Closing an energy window from both sides: 4 electrons in 5 orbitals of the pentadienyl cation with its C3–C4–C5–H11 dihedral at 55°

The pentadienyl cation (C₅H₇⁺, SMILES C=C[CH+]C=C, with its heavy atoms numbered from the left), turned about its C4–C5 bond so that the dihedral C3–C4–C5–H11 is 55° (from 0°). Bond lengths in Å: C3–C4 1.40; C4–C5 1.36; C3–H9 1.09. We keep 4 electrons in 5 localized RHF/6-31G orbitals, and freeze the other 32. Filled in the mean field: 1 = σ(C3–H9), 2 = π(C3–C4–C5). Empty: 3 = π*(C4–C5), 4 = π*(C3–C4), 5 = σ*(C3–H9).

H = Σ h_pq E_pq + ½ Σ (pq|rs)(E_pq E_rs − δ_qr E_ps), where E_pq = a_p†a_q + b_p†b_q, and a and b annihilate up and down electrons. Our bounds are for this finite model, defined by these rounded integrals, with h_pq = h_qp, (pq|rs) = (qp|rs) = (rs|pq) and all others zero. Repulsion integrals under 3 were replaced by their mean field. All energies are in millihartree.
h11 = −2201, h22 = −1601, h33 = −1186, h44 = −1451, h55 = −1277, h12 = 27, h14 = 10, h15 = −96, h23 = −113, h24 = −117, h25 = 5, h34 = −65, h35 = 13, h45 = 2
(11|11) = 700, (11|22) = 296, (11|33) = 226, (11|44) = 439, (11|55) = 649, (22|22) = 409, (22|33) = 386, (22|44) = 364, (22|55) = 290, (33|33) = 512, (33|44) = 275, (33|55) = 222, (44|44) = 490, (44|55) = 429, (55|55) = 653
(12|12) = 8, (14|14) = 33, (15|15) = 161, (23|23) = 94, (24|24) = 79, (25|25) = 5, (34|34) = 21, (45|45) = 23
(11|15) = 9, (11|23) = 37, (11|24) = 88, (11|25) = −3, (11|34) = 17, (22|14) = −5, (22|15) = 46, (22|23) = 38, (22|24) = −43, (22|34) = −34, (33|15) = 19, (33|23) = −69, (33|24) = −63, (33|34) = −19, (44|15) = 102, (44|23) = 69, (44|24) = 56, (55|15) = −14, (55|23) = 38, (55|24) = 84, (55|34) = 16
(12|14) = 15, (12|25) = 5, (12|45) = 11, (13|14) = 4, (13|45) = 3, (14|25) = 11, (14|35) = 3, (14|45) = 24, (15|23) = 18, (15|24) = 30, (15|34) = 5, (23|24) = −6, (23|34) = −25, (24|34) = 33, (25|45) = 10

We want a narrow window on the energy E of the lowest singlet. Is the lower bound or the trial state more at fault? The variational 2-RDM (two-electron reduced density matrix) lower bound, or bootstrap, is a semidefinite program. Its unknowns are the one- and two-body moments (expectation values), and it minimizes ⟨H⟩ under conditions that the true state meets. The moments that it finds, the minimizer, need not be those of any state. They can be taken real, and averaged over spin rotations. We start with the sum rules ⟨N⟩ = 4, ⟨E_pq N⟩ = 4⟨E_pq⟩ and ⟨S²⟩ = 0, and with ⟨O†O⟩ ≥ 0 for every O that removes two electrons (the P condition), adds two (Q) or moves one (G). At each step we try further conditions, going on to larger ones, up to a limit, if none gains much. We shortlist them by their results, and from that list keep the cheapest that gains at least two thirds as much as the best. We then try some larger trial states, and take the smallest that would gain more than that condition did. As if full CI were out of reach, we allow at most 42 coefficients.

For orbital 1, say, α1 = a1†a1, β1 = b1†b1, α1′ = 1 − α1, n1 = E11, m1 = 2 − n1, S1 is its spin, and z1, s1 and d1 project on zero, single and double occupation. A configuration lists the number of electrons in each orbital. The upper bound comes from a cheap configuration-interaction (CI) trial state, here CI in the configurations 22000, 02002 and 20200, at −5354.016. Its main configurations, with their weights rounded down, are 22000 97.4%, 20200 1.7%, 02002 0.77%. We start from the minimizer's likeliest configuration, and add others, now and later, in order of their gains in perturbation theory. Numbers are computed in floating point unless they are called proved. Proved bounds are rounded outwards. Unproved energies and gains can be off by 1 in their last digit, as we round them so that they add up. Working uses the printed numbers, an expectation value given without working uses the unrounded moments, and a 0 may be a small number rounded.

Step 1. P, Q and G give −5366.195, which leaves a gap of 12.179. We show a few of the moments, rounded, in units of 10⁻⁴. We mostly pick ones that differ a lot from the trial state's, or that a test below depends on.
moment | meaning | trial state | minimizer
d4 | π*(C3–C4) doubly occupied | 0 | 89
n4 | electrons in π*(C3–C4) | 0 | 186
m1m2 | holes in σ(C3–H9) times holes in π(C3–C4–C5) | 0 | 139
m1n5 | holes in σ(C3–H9) times electrons in σ*(C3–H9) | 308 | 355
m2n4 | holes in π(C3–C4–C5) times electrons in π*(C3–C4) | 0 | 360
S2·S4 | spin correlation of π(C3–C4–C5) and π*(C3–C4) | 0 | −7
E42² | a pair from π(C3–C4–C5) to π*(C3–C4) | 0 | −1713
Against the trial state, the minimizer changes the terms of H that move no electrons by +14.49. Among the others, it saves most on moving a pair from π(C3–C4–C5) to π*(C3–C4) (−13.53), then two electrons from σ(C3–H9) and π(C3–C4–C5) to π*(C3–C4) and σ*(C3–H9) (−4.20).
With K = n3 + n4 + n5 electrons excited, ⟨K(K − 1)⟩/⟨K⟩ would be 1 for double excitations alone. It is 1.00 in the trial state and 1.25 in the minimizer, whose excitations come in larger bunches.

Erdahl's T1 condition is ⟨O†O + OO†⟩ ≥ 0 for any sum O of products of three annihilators. The three-body terms cancel. T2 is like T1, but for products of a creator followed by two annihilators. The negative eigenvalues of the whole T1 matrix, over spin orbitals, add up to −221 in those units, with most weight on products of the orbitals 224 (21%), 145 (14%), 223 (11%) and 124 (9%). Those of T2 add up to −1673, led by 5†24 (6%), 3†24 (6%), 2†15 (6%) and 4†35 (6%).

To find the numbered tests, we scan thousands of simple inequalities at the minimizer, and pick a few that it breaks, favouring short ones with a large estimated gain.

(1) The spin of π*(C3–C4) can't pair fully with π(C3–C4–C5) and σ*(C3–H9) at once. They have spin j ≤ 1, and its product with a spin ½ is at least −(j + 1)/2. So S4·(S2 + S5) ≥ −s4.
⟨s4 + S2·S4 + S4·S5⟩ = 9 + (−7) + (−6) = −4, which is impossible. The trial state gives 0.

(2) An odd number of electrons in σ(C3–H9), π(C3–C4–C5) and σ*(C3–H9) leaves a net spin. With Y = m1 − m2 − n5 + 1 and T = S1 + S2 + S5, Y + 2Tz is odd, so its square is at least 1, and averaging over rotations gives 3Y² + 4T² ≥ 3.
⟨Y²⟩ = ⟨1 + 3 m1 − m2 − n5 + 2 z1 + 2 z2 + 2 d5 − 2 m1m2 − 2 m1n5 + 2 m2n5⟩ = 10000 + 3(208) − 609 − 184 + 2(94) + 2(280) + 2(81) − 2(139) − 2(355) + 2(79) = 9911
⟨T²⟩ = ⟨¾ s1 + ¾ s2 + ¾ s5 + 2 S1·S2 + 2 S1·S5 + 2 S2·S5⟩ = ¾(20) + ¾(50) + ¾(21) + 2(−15) + 2(−9) + 2(3) = 26.25
⟨3Y² + 4T² − 3⟩ = 3(9911) + 4(26.25) − 30000 = −162, which is impossible. The trial state gives 0.

Three sets in braces give the orbitals for each of O's three factors. We can ask that a few orbitals have a positive reduced density matrix, with only the electron numbers and spins that the other orbitals can complete. Its higher moments are new unknowns, shared with any other condition on those orbitals.
A condition's cost is its number of Lagrange multipliers: one for an equation or inequality, and r(r + 1)/2 for each spin block with r rows, which makes 1000 for P, Q and G. Its least eigenvalue is that of its matrix at the current minimizer, in the moments' units, with a row for each distinct product of operators. Its gain is the rise in the bound when we add it and solve again. A density matrix has a row for each allowed state. Higher moments are chosen to make the least eigenvalue as large as possible, even where kept conditions share them.
condition | cost | least eigenvalue | gain
(2) alone | 1 | – | 0.120
T1 on {1}{1,5}{2,4} | 24 | −14 | 0.332
(2) for every choice of orbitals | 30 | – | 0.120
(1) for every choice of orbitals | 30 | – | 0.028
density matrix of {2,4,5} | 91 | −1.8 | 0.374
We keep T1 on {1}{1,5}{2,4}, and the gap falls to 11.847.

We can also lower the upper bound. The trial state has 3 coefficients, one for each spin-adapted configuration, and we try some with more.
trial state | coefficients | fall in energy
the same CI with 20020 and 11011 added | 6 | 7.563
the same CI with 20020, 11011, 21100 and 02020 added | 8 | 8.787
multireference CISD (up to two electrons moved from 22000 or 20200) | 39 | 10.206
CI with at most two singly occupied orbitals | 40 | 8.196
We move to the same CI with 20020 and 11011 added, at −5361.579, and the gap falls to 4.284.

Step 2.
moment | meaning | trial state | minimizer
m2 | holes in π(C3–C4–C5) | 470 | 594
n3 | electrons in π*(C4–C5) | 333 | 445
m1n5 | holes in σ(C3–H9) times electrons in σ*(C3–H9) | 312 | 360
E32² | a pair from π(C3–C4–C5) to π*(C4–C5) | −2541 | −2826
E41² | a pair from σ(C3–H9) to π*(C3–C4) | 0 | −630
⟨K(K − 1)⟩/⟨K⟩ is 1.21, against 1.00 in the trial state.

The negative eigenvalues of T1 add up to −188, led by 224 (21%), 115 (12%), 223 (10%) and 155 (9%). Those of T2 add up to −1438, led by 5†24 (7%), 4†35 (6%), 2†15 (6%) and 3†24 (5%).

(3) This tests the amplitude for moving a pair from σ(C3–H9) to π*(C3–C4) with the T2 operators u = b4†a1a5, v = b4†a2a4 and w = b1†a4a5, writing (u,v) for ⟨u†v + vu†⟩.
(u,u) = ⟨α1β4′α5 + α1′β4α5′⟩ = ⟨½ n5 + ¼ m1n4 − ¼ m1n5 − ¼ n4n5 + ⅓ S1·S4 + ⅓ S1·S5 + ⅓ S4·S5⟩ = ½(184) + ¼(100) − ¼(360) − ¼(62) + ⅓(2) + ⅓(−6) + ⅓(−10) ≈ 6.8
(v,v) = ⟨α2α4β4′ + α2′α4′β4⟩ = ⟨½ n4 − d4 + ⅔ S2·S4⟩ = ½(175) − 81 + ⅔(−2) ≈ 5.2
(w,w) = ⟨β1′α4α5 + β1α4′α5′⟩ = ⟨1 − ½ m1 − ½ n4 − ½ n5 + ¼ m1n4 + ¼ m1n5 + ¼ n4n5 + ⅓ S1·S4 + ⅓ S1·S5 + ⅓ S4·S5⟩ = 10000 − ½(210) − ½(175) − ½(184) + ¼(100) + ¼(360) + ¼(62) + ⅓(2) + ⅓(−6) + ⅓(−10) ≈ 9841
(u,v) = ⟨a1†a5†a4a2⟩ = ⟨⅙ E12E54 − ⅙ E52E14⟩ = ⅙(−7) − ⅙(−5) ≈ −0.3
(u,w) = ⟨−a4†b4†b1a1⟩ = ⟨−½ E41²⟩ = −½(−630) = 315
(v,w) = ⟨a5†b4†b1a2⟩ = ⟨⅓ E41E52 + ⅙ E51E42⟩ = ⅓(−369) + ⅙(−600) = −223
For O = 20u − 19v − w, (O,O) = 400(6.8) + 361(5.2) + 9841 − 760(−0.3) − 40(315) + 38(−223) ≈ −6408, which is impossible. The trial state gives 6473.

(4) X = m1 − n5, or 2 less the electrons in σ(C3–H9) and σ*(C3–H9), takes integer values, so X² ≥ X.
⟨X⟩ = ⟨m1 − n5⟩ = 210 − 184 = 26
⟨X²⟩ = ⟨m1 + n5 + 2 z1 + 2 d5 − 2 m1n5⟩ = 210 + 184 + 2(91) + 2(80) − 2(360) = 16
⟨½X(X − 1)⟩ = ½(16) − ½(26) = −5, which is impossible. The trial state gives 0.

Braces limit O to some orbitals.
To search for good orbitals for a type of condition, we estimate the gains of many choices, solve with up to three of the most promising, and list the best. Other candidates may just take the orbitals of a numbered test. In all we solve with 12 conditions, and list 7.
condition | cost | least eigenvalue | gain
(4) for every choice of orbitals | 10 | – | 0.055
density matrix of {1,5} | 15 | −0.71 | 0.055
T2 on {4,5} | 39 | −1.1 | 0.008
density matrix of {2,4,5} | 91 | −1.7 | 0.341
(3) for every choice of orbitals | 120 | – | 0.272
T2 on {4,5}†{1,2}{4,5} | 172 | −14 | 0.370
T1 on {1,4}{4,5}{1,2,3,4} | 238 | −13 | 0.451
We keep the density matrix of {2,4,5}, and the gap falls to 3.943.

trial state | coefficients | fall in energy
CI with a fixed number of electrons in each group of orbitals (2 in {1,5}, 2 in {2,3}, 0 in {4}) | 10 | −5.410
the same CI with 02020, 11101, 21100, 00202, 00022, 21010, 10021 and 10201 added | 15 | 2.657
CISD (up to two electrons moved from 22000) | 28 | 2.133
multireference CISD (up to two electrons moved from 22000 or 20200) | 39 | 2.643
We move to the same CI with 02020, 11101, 21100, 00202, 00022, 21010, 10021 and 10201 added, at −5364.236, and the gap falls to 1.286.

Step 3. The unit is now 10⁻⁵.
moment | meaning | trial state | minimizer
m1m2 | holes in σ(C3–H9) times holes in π(C3–C4–C5) | 285 | 1511
m1n3 | holes in σ(C3–H9) times electrons in π*(C4–C5) | 122 | 986
m1n5 | holes in σ(C3–H9) times electrons in σ*(C3–H9) | 3264 | 3538
m2n3 | holes in π(C3–C4–C5) times electrons in π*(C4–C5) | 8016 | 8677
E32² | a pair from π(C3–C4–C5) to π*(C4–C5) | −27471 | −28309
Against the trial state, the minimizer changes the terms of H that move no electrons by +3.07. Among the others, it saves most on moving a pair from π(C3–C4–C5) to π*(C4–C5) (−0.79), then two electrons from σ(C3–H9) and π(C3–C4–C5) to π*(C3–C4) and σ*(C3–H9) (−0.60), then an electron from π*(C4–C5) to π*(C3–C4) (−0.52).
⟨K(K − 1)⟩/⟨K⟩ is 1.27, against 1.00 in the trial state.

The negative eigenvalues of T1 add up to −1398, led by 224 (22%), 223 (14%), 115 (13%) and 234 (9%). Those of T2 add up to −11152, led by 2†15 (5%), 3†24 (5%), 4†15 (4%) and 4†14 (4%).

(5) This tests the amplitude for moving a pair from σ(C3–H9) to π(C3–C4–C5) with the T2 operators u = b2†a1a5, v = b4†a1a5 and w = b1†a2a5.
(u,u) = ⟨α1β2′α5 + α1′β2α5′⟩ = ⟨½ m1 − ¼ m1m2 − ¼ m1n5 + ¼ m2n5 + ⅓ S1·S2 + ⅓ S1·S5 + ⅓ S2·S5⟩ = −46, which is already impossible
(v,v) = ⟨α1β4′α5 + α1′β4α5′⟩ = ⟨½ n5 + ¼ m1n4 − ¼ m1n5 − ¼ n4n5 + ⅓ S1·S4 + ⅓ S1·S5 + ⅓ S4·S5⟩ = 71
(w,w) = ⟨β1′α2α5 + β1α2′α5′⟩ = ⟨½ m2 − ¼ m1m2 + ¼ m1n5 − ¼ m2n5 + ⅓ S1·S2 + ⅓ S1·S5 + ⅓ S2·S5⟩ = 3172
(u,v) = ⟨b4†b2α1′ − b4†b2α5⟩ = ⟨⅓ E42m1 − ⅓ E42n5 − ⅙ E41E12 − ⅙ E52E45⟩ = 39
(u,w) = ⟨−a2†b2†b1a1⟩ = ⟨−½ E21²⟩ = −241
(v,w) = ⟨−a2†b4†b1a1⟩ = ⟨−½ E21E41⟩ = 48
For O = 13u − 4v + w, (O,O) = 169(−46) + 16(71) + 3172 − 104(39) + 26(−241) − 8(48) = −14172, which is impossible. The trial state gives 7196. Mixing in 14172/21368 ≈ 66% of the trial state would repair it, so alone it can close at most that much of the gap.

(6) An odd number of electrons in π*(C4–C5) and π*(C3–C4) leaves a net spin. With Y = 2 m2 − n3 − n4 − 1 and T = S3 − S4, Y + 2Tz is odd, so 3Y² + 4T² ≥ 3.
⟨Y²⟩ = ⟨1 + 3 n3 + 3 n4 + 8 z2 + 2 d3 + 2 d4 − 4 m2n3 − 4 m2n4 + 2 n3n4⟩ = 100000 + 3(4479) + 3(1791) + 8(2734) + 2(2092) + 2(799) − 4(8677) − 4(3293) + 2(309) = 99202
⟨T²⟩ = ⟨¾ s3 + ¾ s4 − 2 S3·S4⟩ = ¾(295) + ¾(194) − 2(−22) ≈ 411
⟨3Y² + 4T² − 3⟩ = 3(99202) + 4(411) − 300000 = −750, which is impossible. The trial state gives 1040. So alone it can close at most 750/1790 ≈ 42% of the gap.

We solve with 11 conditions, and list 8.
condition | cost | least eigenvalue | gain
(6) alone | 1 | – | 0.021
(5) alone | 1 | – | 0.106
density matrix of {2,3,4} | 91 | −11 | 0.333
T1 on {1,4}{1,2,4}{1,4,5} | 115 | −82 | 0.182
(5) for every choice of orbitals | 120 | – | 0.106
T1 on {1,4}{4,5}{1,2,3,4} | 238 | −100 | 0.306
density matrices of {1,2,5}, {1,4,5} and {2,3,4} | 273 | −11 | 0.583
T2 on {1,2,5} | 423 | −74 | 0.088
We keep the density matrices of {1,2,5}, {1,4,5} and {2,3,4}, and the gap falls to 0.703.

trial state | coefficients | fall in energy
the same CI with 20110 and 02110 added | 17 | 0.149
the same CI with 20110, 02110, 11200 and 01102 added | 19 | 0.197
the same CI with 20110, 02110, 11200, 01102, 00220, 11020, 10111 and 01210 added | 24 | 0.255
The condition gained more, so the trial state stays.

Step 4. The unit is now 10⁻⁴.
moment | meaning | trial state | minimizer
d5 | σ*(C3–H9) doubly occupied | 77 | 79
m2 | holes in π(C3–C4–C5) | 554 | 594
n3 | electrons in π*(C4–C5) | 412 | 446
E32² | a pair from π(C3–C4–C5) to π*(C4–C5) | −2747 | −2825
E21E54 | electrons from σ(C3–H9) to π(C3–C4–C5) and from π*(C3–C4) to σ*(C3–H9) | −107 | −123

The negative eigenvalues of T1 add up to −54, led by 124 (20%), 125 (11%), 115 (10%) and 224 (10%). Those of T2 add up to −466, led by 3†14 (5%), 4†14 (5%), 2†12 (5%) and 4†15 (4%).

(7) This tests the amplitude for moving two electrons from σ(C3–H9) and π*(C3–C4) to π(C3–C4–C5) and σ*(C3–H9) with the T2 operators u = b5†a1a5, v = b4†a1a4 and w = b4†a2a5.
(u,u) = ⟨α1α5β5′ + α1′α5′β5⟩ = ⟨½ n5 − d5 + ⅔ S1·S5⟩ = 3
(v,v) = ⟨α1α4β4′ + α1′α4′β4⟩ = ⟨½ n4 − d4 + ⅔ S1·S4⟩ = 10
(w,w) = ⟨α2β4′α5 + α2′β4α5′⟩ = ⟨½ n5 + ¼ m2n4 − ¼ m2n5 − ¼ n4n5 + ⅓ S2·S4 + ⅓ S2·S5 + ⅓ S4·S5⟩ = 141
(u,v) = ⟨−a4†b5†b4a5⟩ = ⟨⅔ S4·S5⟩ = −4
(u,w) = ⟨−a2†b5†b4a1⟩ = ⟨−⅓ E21E54 − ⅙ E51E24⟩ = 23
(v,w) = ⟨a2†a5†a4a1⟩ = ⟨⅙ E21E54 − ⅙ E51E24⟩ = −38
For O = 3u − 2v − w, (O,O) = 9(3) + 4(10) + 141 − 12(−4) − 6(23) + 4(−38) = −34, which is impossible. The trial state gives 4.1.

We solve with 8 conditions, and list 6.
condition | cost | least eigenvalue | gain
(7) alone | 1 | – | 0.056
density matrix of {2,3,4} | 91 | 0 | 0.000
T2 on {4,5}†{1,2}{4,5} | 172 | −3.3 | 0.077
density matrices of {1,2,4} and {1,3,4} | 182 | −0.63 | 0.097
T2 on {2,3,4}†{1,5}{2,3,4} | 837 | −5.8 | 0.169
all of T1 | 875 | −7.4 | 0.199
The last addition has cut the gain of the density matrix of {2,3,4} from 0.333 to 0.000. We keep T2 on {2,3,4}†{1,5}{2,3,4}, and the gap falls to 0.534.

trial state | coefficients | fall in energy
the same CI with 20110 and 02110 added | 17 | 0.149
the same CI with 20110, 02110, 11200 and 01102 added | 19 | 0.197
the same CI with 20110, 02110, 11200, 01102, 00220, 11020, 10111 and 01210 added | 24 | 0.255
We move to the same CI with 20110, 02110, 11200 and 01102 added, at −5364.433, and the gap falls to 0.337.

Step 5.
moment | meaning | trial state | minimizer
m2 | holes in π(C3–C4–C5) | 574 | 589
n3 | electrons in π*(C4–C5) | 430 | 442
m2n3 | holes in π(C3–C4–C5) times electrons in π*(C4–C5) | 833 | 855
E32² | a pair from π(C3–C4–C5) to π*(C4–C5) | −2789 | −2817
E41E52 | electrons from σ(C3–H9) to π*(C3–C4) and from π(C3–C4–C5) to σ*(C3–H9) | −63 | −83
Against the trial state, the minimizer changes the terms of H that move no electrons by +1.00. Among the others, it saves most on moving a pair from π(C3–C4–C5) to π*(C4–C5) (−0.26), then two electrons from σ(C3–H9) and π(C3–C4–C5) to π*(C3–C4) and σ*(C3–H9) (−0.16), then a pair from σ(C3–H9) to σ*(C3–H9) (−0.14).

The negative eigenvalues of T1 add up to −29, led by 124 (17%), 115 (13%), 125 (13%) and 224 (11%). Those of T2 add up to −193, led by 4†15 (6%), 3†14 (6%), 3†15 (5%) and 4†14 (5%).

Doublet or quartet limits O to that spin.
We solve with 9 conditions, and list 4.
condition | cost | least eigenvalue | gain
quartet T2 on {1,2,4,5} | 300 | −2.0 | 0.056
T1 on {1,5}{1,4,5}{2,3,4,5} | 328 | −2.5 | 0.060
T2 on {1,2,3} | 423 | 1.2 | 0.000
all of T1 | 875 | −3.9 | 0.106
We keep all of T1, and the gap falls to 0.231.

trial state | coefficients | fall in energy
the same CI with 00220 and 11020 added | 21 | 0.036
the same CI with 00220, 11020, 10111 and 01210 added | 24 | 0.058
the same CI with 00220, 11020, 10111, 01210, 00112, 01120, 11002 and 10210 added | 28 | 0.083
The condition gained more, so the trial state stays.

We stop here, as the gap is under 0.3.

T2′ extends T2 by letting each of its two squares add its own single annihilators, on any of the same orbitals, to O.
These five additions cost 2100. Leaving out each addition in turn would lose 0.000, 0.009, 0.020, 0.076 and 0.106. So T1 on {1}{1,5}{2,4} could now be dropped. For comparison, with the last trial state, P, Q and G would leave 0.389 with all of T1 at a cost of 875, or 0.120 with all of T2′ at a cost of 10455.

For the conditions that we kept, the Lagrange multipliers write H as a constant plus terms with nonnegative expectation values (a sum-of-squares certificate, too long to print). Rounding them and the trial state, checking in exact arithmetic and rounding the result outwards proves −5364.664 ≤ E ≤ −5364.433.
Evaluating the certificate in the trial state shows where the remaining gap is, rounded so as to add up: 0.035 in P, 0.075 in G, 0.012 in the density matrix of {2,4,5}, 0.023 in the density matrices of {1,2,5}, {1,4,5} and {2,3,4}, 0.008 in T2 on {2,3,4}†{1,5}{2,3,4} and 0.078 in all of T1. The other conditions have under 0.001 each. Full CI, which is affordable here, gives −5364.543, so 0.110 of the gap is the trial state's own error.